Bounds on the spin states of a linear bridge between formally t₂g⁴ and t₂g⁵ ions

The cluster has eight orbitals and 13 electrons, with model parameters in eV:
- ions A and B: orbitals xz, yz and xy at ε = −7, with xz and yz raised by 1; U = 3, J = 0.5
- ligand L: orbitals x and y at ε = 0; no interaction
Each atom has Σ εᵢnᵢ + U Σ nᵢ↑nᵢ↓, plus Kanamori's (U − 5J/2)nᵢnⱼ − 2J Sᵢ·Sⱼ + J(c†ᵢ↑c†ᵢ↓cⱼ↓cⱼ↑ + h.c.) for each pair of its orbitals. The hopping −t Σσ (c†ᵢσ cⱼσ + h.c.) has t = 0.6 for A(xz)–L(x), A(yz)–L(y), B(xz)–L(x) and B(yz)–L(y).

E(S) is this finite model's lowest energy with total spin S, measured from −26.5 eV, the rounded minimum without hopping. Which spin is lowest, and how much of the Hilbert space does a proof need?

Bounds are rounded outwards (lower ones down, upper ones up, after a tiny safety margin that can shift even round values). Unless stated otherwise, differences and percentages come from the printed numbers, and those marked ≤ are rounded up.

Write n(s) for an atom with n electrons and spin s. The atomic multiplets used below are
- A and B: 3(1/2) at −13.618 and −11.382; 4(1) at −14.5; 4(0) at −13.5, −12.781 and −10.719; 5(1/2) at −12; 6(0) at −8
- L: 0 for any filling

Sort the states of spin S into classes by the multiplet on each atom, merging classes that differ by a symmetry of the bond pattern. If a state's parts have lengths xₖ, then ⟨H⟩ ≥ Σ fₖxₖ² − 2Σ τₖₗxₖxₗ, where fₖ is class k's atomic energy and τₖₗ, for l < k, is the norm of the hopping between two classes. So this comparison matrix's lowest eigenvalue bounds E(S) from below. H also conserves the parity of the electron count in each of {A(xz), L(x), B(xz)}, {A(yz), L(y), B(yz)}, A(xy) and B(xy), so each parity sector can have its own matrix, and E(S) is at least the least of their bounds. Numerically a lowest state lies in (odd, even, even, even) for S = 1/2 and 3/2. There the matrix has 14 classes for S = 1/2 and four classes for S = 3/2.

class | A L B | f | τ to earlier rows, S = 1/2 | τ to earlier rows, S = 3/2 | x² at the bound, S = 3/2 | true weight
1 | 5(1/2) 4(0) 4(1) | 0 | – | – | 0.859 | 0.859
2 | 5(1/2) 4(0) 4(0) | 1 | – | no such state | – | –
3 | 5(1/2) 4(0) 4(0) | 1.719 | – | no such state | – | –
4 | 5(1/2) 3(1/2) 5(1/2) | 2.5 | 0.949 to 1, 1.04 to 2, 0.882 to 3 | 1.04 to 1 | 0.119 | 0.119
5 | 5(1/2) 4(0) 4(0) | 3.781 | 0.350 to 4 | no such state | – | –
6 | 6(0) 3(1/2) 4(1) | 4 | 0.600 to 1 | 0.600 to 1 | 0.018 | 0.018
7 | 6(0) 4(0) 3(1/2) | 4.882 | 0.715 to 6 | no such state | – | –
8 | 6(0) 3(1/2) 4(0) | 5 | 0.600 to 2, 0.584 to 7 | no such state | – | –
9 | 6(0) 3(1/2) 4(0) | 5.719 | 0.600 to 3, 0.435 to 7 | no such state | – | –
10 | 6(0) 2(0) 5(1/2) | 6.5 | 1.04 to 4, 0.900 to 6, 0.600 to 8, 0.483 to 9 | no such state | – | –
11 | 6(0) 2(1) 5(1/2) | 6.5 | 0.949 to 4, 0.300 to 6, 0.735 to 8, 0.483 to 9 | 1.04 to 4, 0.600 to 6 | 0.004 | 0.004
12 | 6(0) 4(0) 3(1/2) | 7.118 | 0.169 to 6, 0.138 to 8, 0.125 to 9 | no such state | – | –
13 | 6(0) 3(1/2) 4(0) | 7.781 | 0.600 to 5, 0.0243 to 7, 0.192 to 10, 0.192 to 11, 0.579 to 12 | no such state | – | –
14 | 6(0) 1(1/2) 6(0) | 10.5 | 1.04 to 10, 1.04 to 11 | no such state | – | –

With their entries unrounded, the matrices' lowest eigenvalues are at least −0.6332 and −0.4738. Next, keep all states below a cut in f. Alone they give an upper bound. Keeping their coupling to the rest, whose own block is replaced by floors from its comparison matrix, gives a lower bound. For S = 3/2 the cuts keep 4, 26, 50 and 56 of 56 states. The last row is a verified diagonalization, and the others took 0.3 s in all.

method | E(1/2) | E(3/2)
classes by charge alone | ≥ −0.609 | ≥ −0.482
classes by multiplet | ≥ −0.634 | ≥ −0.474
classes by multiplet and parity | ≥ −0.634 | ≥ −0.474
cut at 1 eV | [−0.634, 0.001] | [−0.474, 0.001]
cut at 3 eV | [−0.498, −0.345] | [−0.474, −0.375]
cut at 6 eV | [−0.466, −0.419] | [−0.474, −0.447]
cut at 10 eV | [−0.461, −0.458] | [−0.474, −0.473]
all states | [−0.4603, −0.4602] | [−0.4738, −0.4737]

For S = 3/2 the multiplet bound in the sector shown is tight to 10⁻⁶ eV before rounding. Finer classes needn't help: for S = 1/2, splitting the charge classes by multiplet lowers the bound. The ground state is a quartet, and the doublet is 13.4 to 13.6 meV higher. Given its upper bound, the rows down to the cut at 6 eV already exclude the other spin shown. Comparing the bounds by multiplet and parity with each other would wrongly favour S = 1/2.

With every hopping scaled, the bound by multiplet and parity and a numerical eigenvector give these brackets.

factor | E(1/2) | E(3/2) | width/|E(3/2)|
0.25 | [−0.02900, −0.02816] | [−0.03240, −0.03239] | ≤0.04%
0.5 | [−0.127, −0.113] | [−0.12698, −0.12697] | ≤0.01%
1.5 | [−1.540, −1.044] | [−0.97461, −0.97460] | ≤0.01%
2 | [−2.655, −1.827] | [−1.57547, −1.57546] | ≤0.01%